Two proposed lower bounds for three attracting masses, 3, 5 and 7

In the 3D continuum (ħ = 1), three particles with masses 3, 5 and 7 have
H = p₁²/6 + p₂²/10 + p₃²/14 − 5/r₁₂ − 3/r₁₃ − 5/r₂₃.
E is the bottom of the spectrum at zero total momentum.
Test these claims.
(a) The local energy of exp(−75r₁₂/8 − 6.3r₁₃ − 175r₂₃/12) is −16643/240 − (315/16)·cos θ₁ − (875/32)·cos θ₂ − (105/8)·cos θ₃, with θᵢ the angle at i. A triangle's cosines sum to at most 3/2, at 60°, so E ≥ −16643/240 − (315/16 + 875/32 + 105/8)/2.
(b) The local energy of exp(−75r₁₂/16 − 3.15r₁₃ − 175r₂₃/24) is at least its value for a large triangle, where the 1/r terms vanish and no cosine exceeds 1: E ≥ (−375/16 − 9.45 − 875/24 − 315/16 − 875/32 − 105/8)/4.

Final and intermediate bounds are rounded outwards (lower ones down, upper ones up) unless marked otherwise, with their coefficients rounded in the safe direction. The gap comes from the printed bounds.

1. A trial state. Any state's mean energy bounds E from above. Put r₁₂ = x + y, r₁₃ = x + z, r₂₃ = y + z, with volume r₁₂r₁₃r₂₃ dx dy dz. For the weight exp(−αx − βy − γz), let Π = αβγ. In units of 1/Π³, the overlap (the integral of 1) is 2(α + β + γ)(αβ + αγ + βγ) − 4Π, and the integral of 1/r₁₂ is 2α²β² + (α + β + γ)Π. By parts, ψ = e^(−F) has ⟨p²⟩ = ⟨∇²F⟩/2. Take ψ = exp(−2r₁₂ − 3r₁₃/2 − 3r₂₃).
ψ² has (α, β, γ) = (7, 10, 9), Π = 630 and overlap 2·26·223 − 4·630 = 9076. 1/r₁₂ gives 2·70² + 16380 = 26180, 1/r₁₃ gives 2·63² + 16380 = 24318 and 1/r₂₃ gives 2·90² + 16380 = 32580.
Then p₁² gives 2·26180 + (3/2)·24318 = 88837, p₂² gives 2·26180 + 3·32580 = 150100 and p₃² gives (3/2)·24318 + 3·32580 = 134217. The kinetic energy is (1/6)·88837 + 0.1·150100 + (1/14)·134217 = 827465/21 and the net attraction is 5·26180 + 3·24318 + 5·32580 = 366754.
Multiplying the exponents by λ gives ⟨H⟩ ≤ 4.342λ² − 40.40λ. At λ ≈ 4.652, E ≤ −40.40²/(4·4.342) ≤ −93.9.

2. A bound that holds. Each of these momenta is conjugate to its pair's separation, and is squared using p₁ + p₂ + p₃ = 0:
k₁₂ = 0.7p₁ − 0.3p₂, k₁₂² = 0.7p₁² + 0.3p₂² − 0.21p₃²
k₁₃ = 2p₁/3 − p₃/3, k₁₃² = 2p₁²/3 − 2p₂²/9 + p₃²/3
k₂₃ = p₂/2 − p₃/2, k₂₃² = −p₁²/4 + p₂²/2 + p₃²/2
The kinetic energy is at least 0.18k₁₂² + 0.114k₁₃² + 0.142k₂₃², term by term:
p₁²: 0.7·0.18 + (2/3)·0.114 − (1/4)·0.142 ≤ 1/6
p₂²: 0.3·0.18 − (2/9)·0.114 + (1/2)·0.142 ≤ 0.1
p₃²: −0.21·0.18 + (1/3)·0.114 + (1/2)·0.142 ≤ 1/14
As ak² − g/r ≥ −g²/(4a), E ≥ −(25/0.18 + 9/0.114 + 25/0.142)/4 ≥ −98.5.

3. The claims.
(a) comes to −99.4 (rounded up). That's true, as E ≥ −98.5, but the argument fails. With unequal weights the equilateral triangle isn't the worst: the cosine terms reach ((875/32)·(315/16)/(105/8) + (875/32)·(105/8)/(315/16) + (315/16)·(105/8)/(875/32))/2 ≈ 34.35, not 30.08.
(b) comes to −32.4 (rounded down), and is false: the trial state lies at least 61.5 below it. Those exponents are half the cusp values, so −5/(2r₁₂) − 3/(2r₁₃) − 5/(2r₂₃) is left over and the local energy has no lower bound.

Result: −98.5 ≤ E ≤ −93.9. The gap is 4.9% of the trial state's total binding, 93.9.